Replacing the long-range repulsion in a seven-dot piece of the triangular lattice by a short-range lower bound

The dots, with one orbital each, lie on a triangular grid:

 1   2   3   4
   5       6   7

The nine nearest-neighbour bonds are 1–2–3–4, 6–7, 1–5, 2–5, 3–6, 4–6 and 4–7. The Hamiltonian is H = −t Σ hᵢⱼ + U Σ nᵢ↑nᵢ↓ + Σ Vᵢⱼnᵢnⱼ, where hᵢⱼ = Σσ (c†ᵢσ cⱼσ + h.c.) hops along a bond. Here t = 1 and U = 6, so energies are in units of t. The last sum has each pair of dots once. At r spacings apart, Vᵢⱼ is 1.6/r rounded to 0.01.

E₀ is the lowest energy of this finite extended Hubbard model with five electrons. How much of the repulsion can a short-range model keep, while staying below it as an operator?

Bounds are rounded outwards (lower ones down, upper ones up), and the uniform repulsion W is rounded down. Errors come from the printed numbers.

Up to one-body terms the repulsion is ½Σᵢⱼ Vᵢⱼnᵢnⱼ, with Vᵢᵢ = U. Its rows are:
dot 1: 6.00, 1.60, 0.80, 0.53, 1.60, 0.60, 0.44
dot 2: 1.60, 6.00, 1.60, 0.80, 1.60, 0.92, 0.60
dot 3: 0.80, 1.60, 6.00, 1.60, 0.92, 1.60, 0.92
dot 4: 0.53, 0.80, 1.60, 6.00, 0.60, 1.60, 1.60
dot 5: 1.60, 1.60, 0.92, 0.60, 6.00, 0.80, 0.53
dot 6: 0.60, 0.92, 1.60, 1.60, 0.80, 6.00, 1.60
dot 7: 0.44, 0.60, 0.92, 1.60, 0.53, 1.60, 6.00

Put xᵢ = nᵢ − ρᵢ, with ρ = (0.79, 0.55, 0.76, 0.65, 0.74, 0.59, 0.92) rounded from the density of H's numerical ground state and adjusted so that Σxᵢ = 0; all eigenvalues below are on such neutral vectors. If V − W is positive semidefinite on them, dropping ½x·(V − W)x can only lower the energy. This is Onsager's argument, and it leaves the repulsion W and a one-body potential. The simpler model's ground state, tried in the full H, also gives an upper bound. A uniform on-site W can be as large as V's least eigenvalue, 3.867, whose charge pattern is (0.15, −0.51, 0.63, −0.36, 0.12, −0.31, 0.29). With W = 3.86, the dropped term's mean in H's numerical ground state is spread over V's eigenvectors as follows.

eigenvalue v | ⟨x²⟩ along it | ½(v − 3.86)⟨x²⟩
3.867 | 0.4164 | 0.001
4.287 | 0.3697 | 0.079
4.338 | 0.4302 | 0.103
4.467 | 0.4359 | 0.132
5.181 | 0.2668 | 0.176
7.328 | 0.0604 | 0.105

A small semidefinite program then chooses, for each of two ranges, a W that is positive semidefinite on neutral vectors and makes that mean nearly least, and V − W ⪰ 0 is checked exactly after rounding. The table has each entry where some W isn't 0.

dot or pair | V | W on-site | W up to one bond
1 | 6.00 | 4.34 | 5.66
2 | 6.00 | 3.98 | 5.21
3 | 6.00 | 3.28 | 4.62
4 | 6.00 | 4.30 | 5.15
5 | 6.00 | 4.32 | 5.44
6 | 6.00 | 4.29 | 4.88
7 | 6.00 | 3.87 | 5.41
1–2 | 1.60 | 0 | 1.11
1–5 | 1.60 | 0 | 1.23
2–3 | 1.60 | 0 | 0.52
2–5 | 1.60 | 0 | 0.99
3–4 | 1.60 | 0 | 0.51
3–6 | 1.60 | 0 | 0.38
4–6 | 1.60 | 0 | 0.69
4–7 | 1.60 | 0 | 0.97
6–7 | 1.60 | 0 | 0.85

Each interacting model's energy is certified by Cholesky factorization in every spin sector, in about 0.06 s. The best determinant found gives 4.150, which is 0.941 above the last row's upper bound. Errors are measured from that bound, as shares of this correlation energy.

W | largest eigenvalue of V − W | dropped term's mean in H's state | Σ⟨nᵢ↑nᵢ↓⟩ in the simpler model | E₀ ≥ | E₀ ≤ | lower bound's error
none (Hartree) | 7.33 | 4.417 | 0.86 | −2.486 | 5.178 | 605%
uniform on-site | 3.47 | 0.596 | 0.37 | 2.577 | 3.249 | 67%
on-site | 3.16 | 0.384 | 0.35 | 2.787 | 3.254 | 45%
up to one bond | 0.19 | 0.064 | 0.33 | 3.144 | 3.209 | 6.9%
all of V | 0.00 | 0.000 | 0.33 | 3.208 | 3.209 | –

Cutting V off in the fluctuations x, while keeping the one-body potential, isn't safe. Taking U alone or U and the bonds' Vᵢⱼ as W leaves least eigenvalues of −2.13 and −2.08 in V − W, and gives energies of about 4.641 and 3.243, both above E₀.